Lehmann's bounds on two ¹Σ⁺ levels of BeHeH⁵⁺ (line, R = 2 bohr)

Two electrons move in the continuum around fixed nuclei: He, Be and H lie on a line in that order, with spacing R, where R = 2. In atomic units Ĥ = h₁ + h₂ + 1/r₁₂, with h = −∇²/2 − 2/r_He − 4/r_Be − 1/r_H. Energies omit the nuclear repulsion, 4/2 + 8/2 + 2/4 = 6.5. The point group is C∞v, of whose rotations about the z axis only multiples of 45° are used to sort the states. In the sector ¹Σ⁺ (totally symmetric), the levels are E₀ ≤ E₁ ≤ …, with each multiplet counted once. Enclose the lowest few together.

Energy bounds are rounded outwards (lower ones and ρ down, upper ones up), and certified gaps are rounded up. The height above E₀ and its percentage come from the printed bounds.

The states of h below −1.51 are counted by the eigenvalues above 1 of its Birman–Schwinger kernel. Expanding that in 1518 Sturmians, with a bound on the rest, shows that eigenvalue number 19 is at most 0.964, so there are only 18: 8×σ + 4×π + δ. Gaussian orbitals |i⟩ approximate those, and 6×σ + 3×π + δ more allow for correlation. Bounds on their residuals prove h ≥ Σ eᵢ|i⟩⟨i| − 1.51(1 − P), where P projects on all 32. These are the main ones used below, with their radius about the centre of charge, their mean inverse distance from each kind of centre (which shows where they sit) and their e:

orbital | √⟨r²⟩ | ⟨1/r_He⟩ | ⟨1/r_Be⟩ | ⟨1/r_H⟩ | e
1σ | 0.516 | 0.50 | 4.00 | 0.50 | −9.508
2σ | 1.63 | 1.77 | 0.66 | 0.28 | −4.407
3σ | 1.67 | 0.40 | 0.97 | 0.86 | −3.472
4σ | 1.5 | 1.03 | 0.99 | 0.35 | −3.165
5σ | 2.3 | 0.37 | 0.63 | 1.01 | −2.356
6σ | 2.8 | 0.52 | 0.50 | 0.40 | −1.982
7σ | 2.9 | 0.45 | 0.46 | 0.43 | −1.748

Without repulsion a configuration has its bare energy, the sum of its e. A state with an electron outside P is only known to lie above −9.508 − 1.51 = −11.018, a ceiling on every bound from these orbitals. Bazley's projection restores part of the repulsion: by Cauchy–Schwarz, 1/r₁₂ is at least the operator that is (Q r₁₂ Q)⁻¹ on a set Q of configurations and 0 elsewhere, so that replacement lowers every level.

Alone in Q, a configuration is lifted by 1/⟨r₁₂⟩, which is less than its true ⟨1/r₁₂⟩, while the others stay at their bare energies. The lowest few are:

sector | configuration | bare | ⟨r₁₂⟩ | bare + 1/⟨r₁₂⟩ | ⟨1/r₁₂⟩
¹Σ⁺ | (1σ)² | −9.508 − 9.508 = −19.016 | 0.5468 | −17.19 | 2.50
¹Σ⁺ | 1σ 2σ | −9.508 − 4.407 = −13.915 | 1.818 | −13.36 | 0.662
¹Σ⁺ | 1σ 3σ | −9.508 − 3.472 = −12.980 | 1.411 | −12.27 | 0.968
¹Σ⁺ | 1σ 4σ | −9.508 − 3.165 = −12.673 | 1.563 | −12.03 | 0.950
¹Σ⁺ | 1σ 5σ | −9.508 − 2.356 = −11.864 | 2.080 | −11.38 | 0.636
¹Σ⁺ | 1σ 6σ | −9.508 − 1.982 = −11.490 | 2.776 | −11.13 | 0.483
¹Σ⁺ | 1σ 7σ | −9.508 − 1.748 = −11.256 | 2.703 | −10.89 | 0.456

That projection supplies a ρ ≤ Eₙ. Take the lowest n Ritz functions ψ of K correlated Gaussians, with upper bounds λ and residuals r = (Ĥ − λ)ψ. If their matrix of (Ĥ − x)(Ĥ − ρ) has k negative eigenvalues, then at least k levels lie between x and ρ, so Eₙ₋ₖ > x. That is Lehmann's bound. Even with half its kinetic energy, h is certified to stay above −19.7. So with T the electrons' kinetic energy and any s > 0, Ĥ + c ≥ (T + s)/2 for c = 39.4 + s/2. Dividing the product by Ĥ + c gives a weighted bound, in which (ρ + c)μ takes the place of ‖r‖² when x is near λ, for a certified μ ≥ 2⟨r|(T + s)⁻¹|r⟩. For comparison, "one by one" estimates the gap from applying that to single functions from the top down, each taking as its ρ the better of the result for the level above and Bazley's bound on it.

¹Σ⁺ has 14·15/2 (σ⊗σ) + 7·8/2 (π⊗π) + 2·3/2 (δ⊗δ) = 136 configurations. With Q made from the lowest orbitals:

orbitals | size of Q | E₀ ≥ | E₁ ≥ | E₂ ≥
1 | 1 | −17.188 | −13.915 | −12.980
2 | 3 | −17.181 | −13.361 | −12.980
3 | 6 | −17.163 | −13.358 | −12.673
5 | 7 | −17.159 | −13.357 | −12.673
7 | 16 | −17.121 | −13.333 | −12.236
12 | 25 | −17.111 | −13.329 | −12.220
18 | 47 | −17.099 | −13.328 | −12.210
26 | 79 | −17.072 | −13.319 | −12.196
32 | 136 | −16.876 | −13.312 | −12.154

Take n = 2, ρ = −12.154, s = 10 and c = 44.4. In brackets is each Ritz value's gap to its weighted lower bound, with both rounded outwards:

K | λ₀ | λ₁ | seconds
8 | −16.528 (1.807) | −13.184 (4.402) | 0.4
16 | −16.642 (0.279) | −13.263 (1.675) | 0.9
32 | −16.657 (0.020) | −13.288 (0.352) | 1.9
64 | −16.6584 (0.0035) | −13.293 (0.023) | 5.0
128 | −16.65866 (0.00029) | −13.2938 (0.0018) | 15
256 | −16.658678 (0.000023) | −13.29386 (0.00022) | 53

At K = 256, the certified gaps compare with the estimates from the matrix's diagonal alone:

level | ‖r‖²/(ρ − λ) | unweighted gap | μ(ρ + c)/(ρ − λ) | weighted gap | one by one
E₀ | 1.31/4.504678 ≈ 0.29 | 0.30 | 3.07×10⁻⁶·32.246/4.504678 ≈ 2.2×10⁻⁵ | 0.000023 | 2.8×10⁻⁵
E₁ | 1.10/1.13986 ≈ 0.97 | 0.97 | 7.52×10⁻⁶·32.246/1.13986 ≈ 0.00021 | 0.00022 | 0.00021

level | leading configurations (uncertified) | best enclosure | height above E₀
E₀ | (1σ)² 98% | [−16.658701, −16.658678] | —
E₁ | 1σ 2σ 96% | [−13.29408, −13.29386] | [3.364598, 3.364841] (±0.0036%)